Borromean windows of ABCD and its parts, in hollow wells

Particles move in the three-dimensional continuum at zero total momentum, with H = Σkᵢpᵢ² + gΣxᵢⱼ v(rᵢⱼ), p = −i∇ and v(r) = −r² exp(−r). Here k = ħ²/2m is 1 for A, 1/5 for B, 1/10 for C and 1/10 for D, and x is 1 for AB, 0.92 for AC, 0.64 for AD, 0.12 for BC, 0.25 for BD and 0.083 for CD. For ABC, ABD, ACD, BCD and ABCD, numbered as written, bound the critical g above which H has negative spectrum. Which can be bound while none of their parts is?

Bounds are rounded outwards (lower ones down, upper ones up), which can only narrow a proved window. The table's ratios come from the printed bounds, and are also rounded outwards.

Counting nodes at zero energy shows that p² + gv first binds at g₀ ∈ [0.21685, 0.21686]. So a pair binds at g₀(kᵢ + kⱼ)/x, which is in [0.2602, 0.2603] for AB, [0.2592, 0.2593] for AC, [0.3727, 0.3728] for AD, [0.5421, 0.5422] for BC, [0.2602, 0.2603] for BD and [0.5225, 0.5226] for CD.
If the kinetic energy T is at least Σaᵢⱼpᵢⱼ², with each pᵢⱼ conjugate to rᵢⱼ, then H ≥ 0 for g ≤ g₀ min(a/x). The naive shares (kᵢ + kⱼ)/(number of bodies − 1) drop each pair's overall motion, and Hall and Post's (kᵢ + kⱼ)(mᵢ + mⱼ)/Σm do not. Better still, take a simplex with squared edges Dᵢⱼ, put (Dⱼₗ − Dᵢₗ)/2Dᵢⱼ of each spectator's pₗ into pᵢⱼ, match T whenever pᵢ = −pⱼ and the rest vanish, and tune D until a is nearly proportional to x. Shares and their equations are exact rationals, used unrounded, and decimals of a/x are rounded down. In the other direction, a trial state has negative energy above g = ⟨T⟩/⟨−Σxv⟩.

ABC. For AB, AC and BC, the naive a/x = (3/5, 0.5978, 5/4) gives 0.1296, and Hall and Post's (9/20, 0.8220, 75/32) gives only 0.0975. Edges D₁₂ = 41, D₁₃ = 38 and D₂₃ = 28 give p₁₂ = (p₁ − p₂)/2 − (5/41)p₃, p₁₃ = (p₁ − p₃)/2 − (13/76)p₂ and p₂₃ = (p₂ − p₃)/2 − (3/56)p₁. Matching needs
a₁₂ + 0.4503 a₁₃ + 0.3064 a₂₃ ≈ 1.2
0.3868 a₁₂ + a₁₃ + 0.1993 a₂₃ ≈ 1.1
0.1429 a₁₂ + 0.1082 a₁₃ + a₂₃ ≈ 0.3
so T ≈ 0.8272 p₁₂² + 0.7602 p₁₃² + 0.09952 p₂₃². Now a/x ≥ (0.8271, 0.8262, 0.8293), and nothing binds up to 0.1791. A Gaussian with ⟨r²⟩ ≈ (59.5, 55.7, 41.8) has ⟨T⟩ ≤ 0.06737 and ⟨Σxv⟩ ≤ −0.2579, so its energy is negative from g = 0.2613.

ABD. For AB, AD and BD, the naive a/x = (3/5, 0.8593, 3/5) gives 0.1301, and Hall and Post's (9/20, 1.181, 9/8) gives only 0.0975. Edges D₁₂ = 69, D₁₃ = 71 and D₂₃ = 35 give p₁₂ = (p₁ − p₂)/2 − (6/23)p₃, p₁₃ = (p₁ − p₃)/2 − (17/71)p₂ and p₂₃ = (p₂ − p₃)/2 + (1/35)p₁. Matching needs
a₁₂ + 0.5468 a₁₃ + 0.2222 a₂₃ ≈ 1.2
0.5789 a₁₂ + a₁₃ + 0.2794 a₂₃ ≈ 1.1
0.0572 a₁₂ + 0.0679 a₁₃ + a₂₃ ≈ 0.3
so T ≈ 0.8540 p₁₂² + 0.5458 p₁₃² + 0.2141 p₂₃². Now a/x ≥ (0.8540, 0.8527, 0.8564), and nothing binds up to 0.1849. A Gaussian with ⟨r²⟩ ≈ (61.7, 65.0, 37.0) has ⟨T⟩ ≤ 0.06323 and ⟨Σxv⟩ ≤ −0.2322, so its energy is negative from g = 0.2724.

ACD. For AC, AD and CD, the naive a/x = (0.5978, 0.8593, 1.204) gives 0.1296, and Hall and Post's (0.6262, 0.9002, 2.294) gives 0.1357. Edges D₁₂ = 41, D₁₃ = 48 and D₂₃ = 27 give p₁₂ = (p₁ − p₂)/2 − (21/82)p₃, p₁₃ = (p₁ − p₃)/2 − (7/48)p₂ and p₂₃ = (p₂ − p₃)/2 + (7/54)p₁. Matching needs
a₁₂ + 0.4171 a₁₃ + 0.1372 a₂₃ ≈ 1.1
0.5717 a₁₂ + a₁₃ + 0.3964 a₂₃ ≈ 1.1
0.0595 a₁₂ + 0.1254 a₁₃ + a₂₃ ≈ 0.2
so T ≈ 0.8448 p₁₂² + 0.5869 p₁₃² + 0.07613 p₂₃². Now a/x ≥ (0.9182, 0.9169, 0.9172), and nothing binds up to 0.1988. A Gaussian with ⟨r²⟩ ≈ (55.0, 63.9, 37.3) has ⟨T⟩ ≤ 0.05985 and ⟨Σxv⟩ ≤ −0.2060, so its energy is negative from g = 0.2906.

BCD. For BC, BD and CD, the naive a/x = (5/4, 3/5, 1.204) gives 0.1301, and Hall and Post's (3/2, 18/25, 1.927) gives 0.1561. Edges D₁₂ = 77, D₁₃ = 39 and D₂₃ = 68 give p₁₂ = (p₁ − p₂)/2 + (29/154)p₃, p₁₃ = (p₁ − p₃)/2 − (3/26)p₂ and p₂₃ = (p₂ − p₃)/2 − (19/68)p₁. Matching needs
a₁₂ + 0.3787 a₁₃ + 0.6075 a₂₃ ≈ 0.3
0.0971 a₁₂ + a₁₃ + 0.0487 a₂₃ ≈ 0.3
0.4738 a₁₂ + 0.1479 a₁₃ + a₂₃ ≈ 0.2
so T ≈ 0.1362 p₁₂² + 0.2822 p₁₃² + 0.09373 p₂₃². Now a/x ≥ (1.134, 1.128, 1.129), and nothing binds up to 0.2446. A Gaussian with ⟨r²⟩ ≈ (79.1, 48.9, 68.6) has ⟨T⟩ ≤ 0.01998 and ⟨Σxv⟩ ≤ −0.05554, so its energy is negative from g = 0.3598.

ABCD. For AB, AC, AD, BC, BD and CD, the naive a/x = (2/5, 0.3985, 0.5729, 5/6, 2/5, 0.8032) gives 0.0864, and Hall and Post's (0.2769, 0.5058, 0.7271, 1.442, 9/13, 1.853) gives only 0.0600. Edges D₁₂ = 147, D₁₃ = 140, D₁₄ = 146, D₂₃ = 99, D₂₄ = 90 and D₃₄ = 87 give p₁₂ = (p₁ − p₂)/2 − (41/294)p₃ − (4/21)p₄, p₁₃ = (p₁ − p₃)/2 − (6/35)p₂ − (59/280)p₄, p₁₄ = (p₁ − p₄)/2 − (57/292)p₂ − (53/292)p₃, p₂₃ = (p₂ − p₃)/2 − (7/198)p₁ − (1/66)p₄, p₂₄ = (p₂ − p₄)/2 − (1/180)p₁ − (1/15)p₃ and p₃₄ = (p₃ − p₄)/2 + (1/29)p₁ − (3/58)p₂. Matching needs
a₁₂ + 0.4508 a₁₃ + 0.4833 a₁₄ + 0.2866 a₂₃ + 0.2556 a₂₄ + 0.0074 a₃₄ ≈ 1.2
0.4089 a₁₂ + a₁₃ + 0.4645 a₁₄ + 0.2159 a₂₃ + 0.0037 a₂₄ + 0.2167 a₃₄ ≈ 1.1
0.4768 a₁₂ + 0.5051 a₁₃ + a₁₄ + 0.00041 a₂₃ + 0.2445 a₂₄ + 0.2857 a₃₄ ≈ 1.1
0.1300 a₁₂ + 0.1080 a₁₃ + 0.00019 a₁₄ + a₂₃ + 0.3211 a₂₄ + 0.3044 a₃₄ ≈ 0.3
0.0958 a₁₂ + 0.0015 a₁₃ + 0.0929 a₁₄ + 0.2654 a₂₃ + a₂₄ + 0.2010 a₃₄ ≈ 0.3
0.0026 a₁₂ + 0.0837 a₁₃ + 0.1014 a₁₄ + 0.2351 a₂₃ + 0.1878 a₂₄ + a₃₄ ≈ 0.2
so T ≈ 0.6565 p₁₂² + 0.6039 p₁₃² + 0.4261 p₁₄² + 0.07990 p₂₃² + 0.1644 p₂₄² + 0.05489 p₃₄². Now a/x ≥ (0.6565, 0.6564, 0.6657, 0.6658, 0.6574, 0.6613), and nothing binds up to 0.1423. A Gaussian with ⟨r²⟩ ≈ (62.0, 58.9, 62.5, 43.6, 41.3, 39.0) has ⟨T⟩ ≤ 0.07855 and ⟨Σxv⟩ ≤ −0.3759, so its energy is negative from g = 0.2090.

Sums of correlated Gaussians (their number and time in brackets) give upper bounds. A cluster also has negative spectrum once any part of it does, which gives the better upper bound 0.2603 for BCD (from BD). The last column is the critical g relative to the g at which one of the cluster's pairs first binds, so it is at most 1.
cluster | critical g ≥ | ≤, small basis | ≤, large basis | ratio
ABC | 0.1791 | 0.2149 (8, 0.2 s) | 0.2132 (32, 0.9 s) | [0.690, 0.823]
ABD | 0.1849 | 0.2219 (8, 0.2 s) | 0.2198 (32, 1.1 s) | [0.710, 0.845]
ACD | 0.1988 | 0.2374 (8, 0.2 s) | 0.2358 (32, 1.1 s) | [0.766, 0.910]
BCD | 0.2446 | 0.2630 (8, 0.2 s) | 0.2606 (32, 1.2 s) | [0.939, 1.000]
ABCD | 0.1423 | 0.1811 (10, 0.3 s) | 0.1796 (48, 4.7 s) | [0.548, 0.693]
ABC is bound with no bound part for 0.2132 < g ≤ 0.2592. ABD is bound with no bound part for 0.2198 < g ≤ 0.2602. ACD is bound with no bound part for 0.2358 < g ≤ 0.2592. For BCD no window below the pair's 0.2602 is proved. ABCD has negative spectrum before any pair does, but ABC is only excluded up to 0.1791, so which of them binds first is undecided.